Temple's inequality for a quartic single well

(a) A particle on the line has H = −d²/dx² + V with V = 9x⁴ + x³/2 − 2x (ħ²/2m = 1). E₀ is its lowest energy. Enclose E₀ from the mean and variance of H in simple states, with a proved bound on the next level.
(b) As in (a), with V = 9x⁴ + 2x³ − 2x.

Bounds are rounded outwards (lower ones down, upper ones up), ρ is rounded down, and energy variances are rounded up. Gaps and percentages come from the rounded numbers as printed.

(a) Let E₁ be the next level. The harmonic potential V₀ = 9x² − 3x/2 has levels eₙ = 3(2n + 1) − 1/16. Since
  V − V₀ + 8/3 = 9x⁴ + x³/2 − 9x² − x/2 + 8/3 = (x + 3/4)²[9(x − 13/18)² + 1/99] + (129/176)(x − 1/6)² ≥ 0
min–max gives E₁ ≥ 143/16 − 8/3 = 301/48.

If E₁ ≥ ρ, then (H − E₀)(H − ρ) ≥ 0, so a state of mean energy η < ρ and variance σ² gives Temple's bounds η − σ²/(ρ − η) ≤ E₀ ≤ η. Take ρ = 25/4.

For ψ = φ = e^(−5x²/3), (H − 2)ψ = (9x⁴ + x³/2 − 100x²/9 − 2x + 4/3)φ. Averaging over the normalized φ², x is Gaussian with mean 0 and variance 3/20, so ⟨x⟩ = 0, ⟨x²⟩ = 3/20, ⟨x³⟩ = 0, ⟨x⁴⟩ = 27/400, ⟨x⁵⟩ = 0, ⟨x⁶⟩ = 81/1600, ⟨x⁷⟩ = 0 and ⟨x⁸⟩ = 1701/32000. Then
  (ψ, (H − 2)ψ) = ⟨9x⁴ + x³/2 − 100x²/9 − 2x + 4/3⟩ = 243/400 − 5/3 + 4/3 = 329/1200
  ‖(H − 2)ψ‖² = ⟨81x⁸ + 9x⁷ − 799x⁶/4 − 424x⁵/9 + 11782x⁴/81 + 412x³/9 − 692x²/27 − 16x/3 + 16/9⟩ = 137781/32000 − 64719/6400 + 5891/600 − 173/45 + 16/9 = 93359/48000
so η = 2 + 329/1200 = 2729/1200 and σ² = 93359/48000 − (329/1200)² < 1.87. Thus E₀ ≥ 2729/1200 − 1.87/(25/4 − 2729/1200) > 1.80.

So 1.80 ≤ E₀ ≤ 2.28, a gap of 18% of the zero-point energy (2.66). Numerically (uncertified) E₀ ≈ 2.110. On the same scale the lower bound misses it by 12%, and the upper by 6.4%. With the numerical E₁ ≈ 7.911 for ρ, this state would give about 1.942 (uncertified).

(b) The harmonic potential V₀ = 9x² − 9x/10 has levels eₙ = 3(2n + 1) − 9/400. Since
  V − V₀ + 5/2 = 9x⁴ + 2x³ − 9x² − 11x/10 + 5/2 = (x − 2/3)²[9(x + 7/9)² + 7/72] + (1/8)(x + 4/15)² + 19/675 ≥ 0
min–max gives E₁ ≥ 3591/400 − 5/2 = 2591/400.

Take ρ = 32/5.

For ψ = φ = e^(−3x²/2), (H − 2)ψ = (9x⁴ + 2x³ − 9x² − 2x + 1)φ. Averaging over the normalized φ², x is Gaussian with mean 0 and variance 1/6, so ⟨x⟩ = 0, ⟨x²⟩ = 1/6, ⟨x³⟩ = 0, ⟨x⁴⟩ = 1/12, ⟨x⁵⟩ = 0, ⟨x⁶⟩ = 5/72, ⟨x⁷⟩ = 0 and ⟨x⁸⟩ = 35/432. Then
  (ψ, (H − 2)ψ) = ⟨9x⁴ + 2x³ − 9x² − 2x + 1⟩ = 3/4 − 3/2 + 1 = 1/4
  ‖(H − 2)ψ‖² = ⟨81x⁸ + 36x⁷ − 158x⁶ − 72x⁵ + 91x⁴ + 40x³ − 14x² − 4x + 1⟩ = 105/16 − 395/36 + 91/12 − 7/3 + 1 = 265/144
so η = 2 + 1/4 = 9/4 and σ² = 265/144 − (1/4)² = 16/9. Thus E₀ ≥ 9/4 − (16/9)/(32/5 − 9/4) = 5443/2988 > 1.82.

So 1.82 ≤ E₀ ≤ 2.25, a gap of 16% of the zero-point energy (2.65). Numerically (uncertified) E₀ ≈ 2.166. On the same scale the lower bound misses it by 13%, and the upper by 3.2%. With the numerical E₁ ≈ 7.928 for ρ, this state would give about 1.937 (uncertified).